Is there a gap in a qubit chain with the moves 001 ↔ 100 and 101 ↔ 110?

Each site of an infinite chain has the states |0⟩, |1⟩, and H = Σhᵢ, where hᵢ acts on 3 consecutive sites as P₁ + P₂ + P₃, with orthogonal projectors on
P₁: 3|001⟩ − 2|100⟩
P₂: 2|101⟩ − |110⟩
P₃: the span of |011⟩, |111⟩
Bound Δ, the infimum of the positive spectrum over all finite defects and domain walls between zero-energy states.

All bounds are rounded outwards (lower ones down, upper ones up). The percentage width comes from the printed bounds, as does the percentage after “at least”, which is rounded down.

The moves conserve the count N(1). Up to period 3, the repeating pattern on which no term acts is 0.

Upper bounds. H maps a finite defect in such patterns only to other shapes and positions of it, and any positive level among these is at least Δ (z is the Bloch phase per step, tried at ±1). A search of hundreds of defects for low levels gave this example:
- …000 1 000… only hops, in steps of 2. On it 13H = 13 − 6z − 6z⁻¹. At z = 1 this is 1/13.

On 4 sites, h₁+h₂ splits the strings on which it acts into connected classes:
0001 0100 (and 1 more with this spectrum): [[9,−6], [−6,4]]/13, eigenvalues 0, 1
0011 1001 1010 1100: [[110,−30,0,0], [−30,65,0,−30], [0,0,52,−26], [0,−30,−26,33]]/65, characteristic polynomial 845x⁴ − 3380x³ + 4253x² − 1746x + 64, eigenvalues 0.0405, 0.785, 1.22, 1.96
0101 0110: [[4,−2], [−2,6]]/5, characteristic polynomial 5x² − 10x + 4, eigenvalues (5 − √5)/5, (5 + √5)/5
0111 (and 1 more with this spectrum): 2
1011 1101 1110: [[9,−2,0], [−2,5,−2], [0,−2,6]]/5, eigenvalues 3/5, 7/5, 2

On 5 sites, h₁+h₂+h₃ has these lowest classes:
00001 00100 10000: [[9,−6,0], [−6,13,−6], [0,−6,4]]/13, eigenvalues 0, 7/13, 19/13
00010 01000: [[9,−6], [−6,4]]/13, eigenvalues 0, 1
00011 01001 01010 01100: [[110,−30,0,0], [−30,65,0,−30], [0,0,52,−26], [0,−30,−26,98]]/65, characteristic polynomial 845x⁴ − 4225x³ + 7204x² − 4816x + 1064, eigenvalues 0.459, 0.786, 1.69, 2.07
00101 00110 10001 10010 10100 11000: [[97,−26,−30,0,0,0], [−26,123,0,−30,0,0], [−30,0,65,0,−30,0], [0,−30,0,65,0,−30], [0,0,−30,0,72,−26], [0,0,0,−30,−26,33]]/65, characteristic polynomial (13x − 7)(13x − 19)(845x⁴ − 4225x³ + 6671x² − 3347x + 128), eigenvalues 0.0416, 7/13, 0.908, 19/13, …
00111 10011 10101 10110 11001 11010 11100: [[175,−30,0,0,0,0,0], [−30,130,0,0,−30,0,0], [0,0,104,−26,−26,0,0], [0,0,−26,130,0,−26,0], [0,−30,−26,0,78,0,−30], [0,0,0,−26,0,65,−26], [0,0,0,0,−30,−26,98]]/65, eigenvalues 0.483, 0.875, 1.40, 1.74, …
01011 01101 01110: [[9,−2,0], [−2,10,−2], [0,−2,11]]/5, eigenvalues 7/5, 2, 13/5

A short certificate, checked exactly, is M = 0.2{h₁,h₂} + 0.5{h₂,h₃} + 0.3{h₃,h₄} + 0.4{h₁,h₃} + 0.6{h₂,h₄} + {h₁,h₄} + ΣᵢΣ_P aᵢ(P) Pᵢ ≥ 0, where h = ΣP:
projector | a₁, a₂, a₃, a₄ | 1 − Σa
P₁ | 0.19, 0.3, 0.19, 0.26 | 0.06
P₂ | 0.25, 0.4, 0.15, 0.14 | 0.06
P₃ | 0.3, 0.45, 0.1, 0.09 | 0.06
The anticommutators have total weight 1 at each distance up to 3, as in H², and farther terms commute and have products ≥ 0. So the translates of M add up to at most H² − 0.06H, and Δ ≥ 0.06.

Lower bounds. Let εₘ be the least nonzero level of m consecutive terms with open ends. Terms more than 2 apart commute, so their products are ≥ 0, and ‖h‖ ≤ 1. Squaring the block and adding its translates, as Knabe did, then gives Δ ≥ (mεₘ − 2²)/(m − 2), which no length below makes positive. More flexibly, a semidefinite program makes Σᵢⱼhᵢhⱼ/(m − |i − j|) − γΣhᵢ/m + Y⊗1 − 1⊗Y ≥ 0 on the block, where Y acts on the excited states of m − 1 terms, within each class of strings that they connect. Over all translates Y cancels and only distant products are missing, so H² ≥ γH and Δ ≥ γ.
m | largest matrix | εₘ ≥ | in the class of | unknowns in Y | γ | seconds
3 | 7 | 0.0416 | 00101 | 23 | 0.0769230 | 0.07
4 | 13 | 0.0435 | 000011 | – | not run | 0.01
5 | 24 | 0.0430 | 0000101 | – | not run | 0.02
6 | 46 | 0.0425 | 00000011 | – | not run | 0.03
7 | 86 | 0.0420 | 000000101 | – | not run | 0.05
8 | 166 | 0.0415 | 0000000011 | – | not run | 0.1
9 | 314 | 0.0413 | 00000000101 | – | not run | 0.3

What mattered at m = 3. Each version of that inequality is limited by a worst block state (uncertified), whose products at distance 0, 1, … add up to about the best γ, in units of its energy. With Y = 0 it has 53, 29, 18% of its energy on successive terms, whereas Y forces equal shares.
version | % of its energy in the leading parts of h | products by distance | γ
Y = 0 | P₁: 65, P₃: 23, P₂: 12 | 1.000, −0.846, −0.636 | none
full | P₁: 100 | 1.0000, ≈0, −0.9231 | 0.0769230

So 0.0769230 ≤ Δ ≤ 1/13, a width of under 0.001% of the upper bound. The level ε₉ ≤ 0.0414, with 34, 48, 8, 7, 2, 1, <1, <1, <1% of its energy on successive terms, lies at least 46% below Δ: the ends put it inside the bulk gap.